Six spin-polarized electrons on Haldane's sphere at 2l = 12 with Coulomb repulsion

N = 6 spin-polarized electrons share the 13 orbitals of one Landau level on a sphere, a finite shell with l = 6. That is one flux quantum above the value 2l = (5/2) N − 4 of Jain's ν = 2/5 state. With n_m the number of pairs of angular momentum 2l − m (m odd), and Haldane's pseudopotentials V_m as coefficients,
H = 0.4868 n₁ + 0.3176 n₃ + 0.2622 n₅ + 0.2351 n₇ + 0.2206 n₉ + 0.2136 n₁₁.
These are the rounded values for 1/r (in units of e²/εℓ) in the n = 0 Landau level, with r the chord in magnetic lengths ℓ and radius √6. There is no neutralizing background. Bound the ground-state energy E.

Bounds are rounded outwards (lower ones down, upper ones up), and the certificate's constant down. Gaps come from the printed numbers.

The 6 numbers n_m ≥ 0 sum to 15. Spread evenly over the pair states they give 4.987, the mean energy of all 1,716 states. The occupations 0111000001110 of the L_z orbitals give E ≤ 4.650. An unrestricted determinant (50 ms) gives E ≤ 4.597. The best vector in 94 occupation states (10 ms) gives E ≤ 4.482. Gaps to the best upper bound are given as shares of the 0.505 gained below that mean.

Minimizing ⟨H⟩ over mean n_m, under conditions that every state obeys, bounds E from below. The rank-k density multipole has the square G_k = 6 + 2 Σ R_k(m) n_m ≥ 0, where the 6j symbol in R_k(m) = 13(−1)^m{6 6 12−m; 6 6 k} makes it a polynomial in x = (12 − m)(13 − m)/84 − 1: R₁ = x, R₂ = (84 x² + x − 28)/55.
With G₁ alone, the minimum 4.206 has n₃ = 84/17 and n₅ = 171/17, where R₁ ≈ 0.071, −0.333 and G₁ = 0. Dually, with rounded multipliers, every V_m ≥ 0.3078 + 0.1369 R₁, and Σ R_k n_m ≥ −3, so E ≥ 15·0.3078 − 3·0.1369 ≥ 4.206.
With G₁ and G₂ alone, the minimum 4.319 has n₃ ≈ 9.49, n₅ = 45/17 and n₁₁ = 63/22, where R₂ ≈ −0.500, −0.345, 0.929 and G₁ = G₂ = 0. Dually, again with rounded multipliers, every V_m ≥ 0.3259 + 0.1515 R₁ + 0.0383 R₂, so E ≥ 15·0.3259 − 3·0.1898 ≥ 4.319.
With G₁, …, G₈ alone, the minimum 4.327 has n₁ ≈ 0.0829, n₃ ≈ 9.39, n₅ ≈ 2.39, n₉ ≈ 1.20 and n₁₁ ≈ 1.94, where R₈ ≈ −0.027, −0.305, −0.076, −0.188, 0.143 and G₁ = G₂ = G₇ = G₈ = 0.
Each row gives the bound, and the multipole that its minimum violates most, both from unrounded n_m.
conditions | E ≥ | gap | worst multipole | time
G_k, k ≤ 1 | 4.206 | 55% | G₂ = −5.9 | <1 ms
G_k, k ≤ 2 | 4.319 | 32% | G₇ = −1.5 | <1 ms
G_k, k ≤ 3 | 4.319 | 32% | G₇ = −1.5 | <1 ms
G_k, k ≤ 4 | 4.319 | 32% | G₇ = −1.5 | <1 ms
G_k, k ≤ 5 | 4.319 | 32% | G₇ = −1.5 | <1 ms
G_k, k ≤ 6 | 4.319 | 32% | G₇ = −1.5 | <1 ms
G_k, k ≤ 8 | 4.327 | 31% | all ≥ 0 | <1 ms
Onsager's choice, subtracting the potential's own multipole expansion, gives 3.396 (gap 215%).

A rounded certificate for the full linear program subtracts
0.1129 G₁ + 0.0415 G₂ + 0.0114 G₇ + 0.0141 G₈
from H, leaving the constant −1.07940 and pair energies ≥ 0.36044. So E ≥ 15·0.36044 − 1.07940 ≥ 4.327. The best trial state's excess of 0.155 over that sits, by unrounded values, in G₂ (35%), G₁ (21%), G₇ (16%), G₈ (15%) and n₇ (13%).

For cubic O, O†O + OO† has no three-body part, so it constrains the n_m too. Its positivity for O = a†a†a† (T1: 13 blocks up to 2×2, 20 ms) gives 4.409 (gap 14%). Adding O = a†a†a (T2: 17 blocks up to 6×6, 60 ms) gives 4.432 (gap 9.9%). In all, 4.432 ≤ E ≤ 4.482, with the lower bound from the run with T2, whose own certificate isn't printed.

The mean n_m at each optimum, and the structure factor from all the unrounded n_m (uncertified):
m | x | spread evenly | linear program | + T1, T2 | best trial
1 | 0.57 | 4.42 | 0.08 | 1.13 | 1.47
3 | 0.07 | 3.65 | 9.39 | 7.24 | 6.65
5 | −0.33 | 2.88 | 2.39 | 2.56 | 2.95
7 | −0.64 | 2.12 | 0 | 1.41 | 1.41
9 | −0.86 | 1.35 | 1.20 | 1.62 | 1.53
11 | −0.98 | 0.58 | 1.94 | 1.04 | 1.00
G_k/6 for k = 1, …, 12, linear program: 0, 0, 0.20, 2.61, 1.22, 0.68, 0, 0, 0.25, 0.63, 1.13, 0.28.
+ T1, T2: 0.00, 0.20, 0.57, 1.75, 1.22, 0.60, 0.25, 0.22, 0.40, 0.64, 0.73, 0.44.
Best trial: 0.05, 0.22, 0.62, 1.62, 1.08, 0.62, 0.35, 0.27, 0.38, 0.60, 0.72, 0.46.

Adding ⟨H⟩ ≤ 4.482 and extremizing each quantity proves that every ground state has 1.13 ≤ ⟨n₁⟩ ≤ 1.76, 5.58 ≤ ⟨n₃⟩ ≤ 7.25, 5.61 ≤ ⟨G₄⟩ ≤ 11.88 and G₁ ≤ 0.548. As L(L + 1) = 42 G₁, its angular momentum is L ≤ 4, out of a possible 21.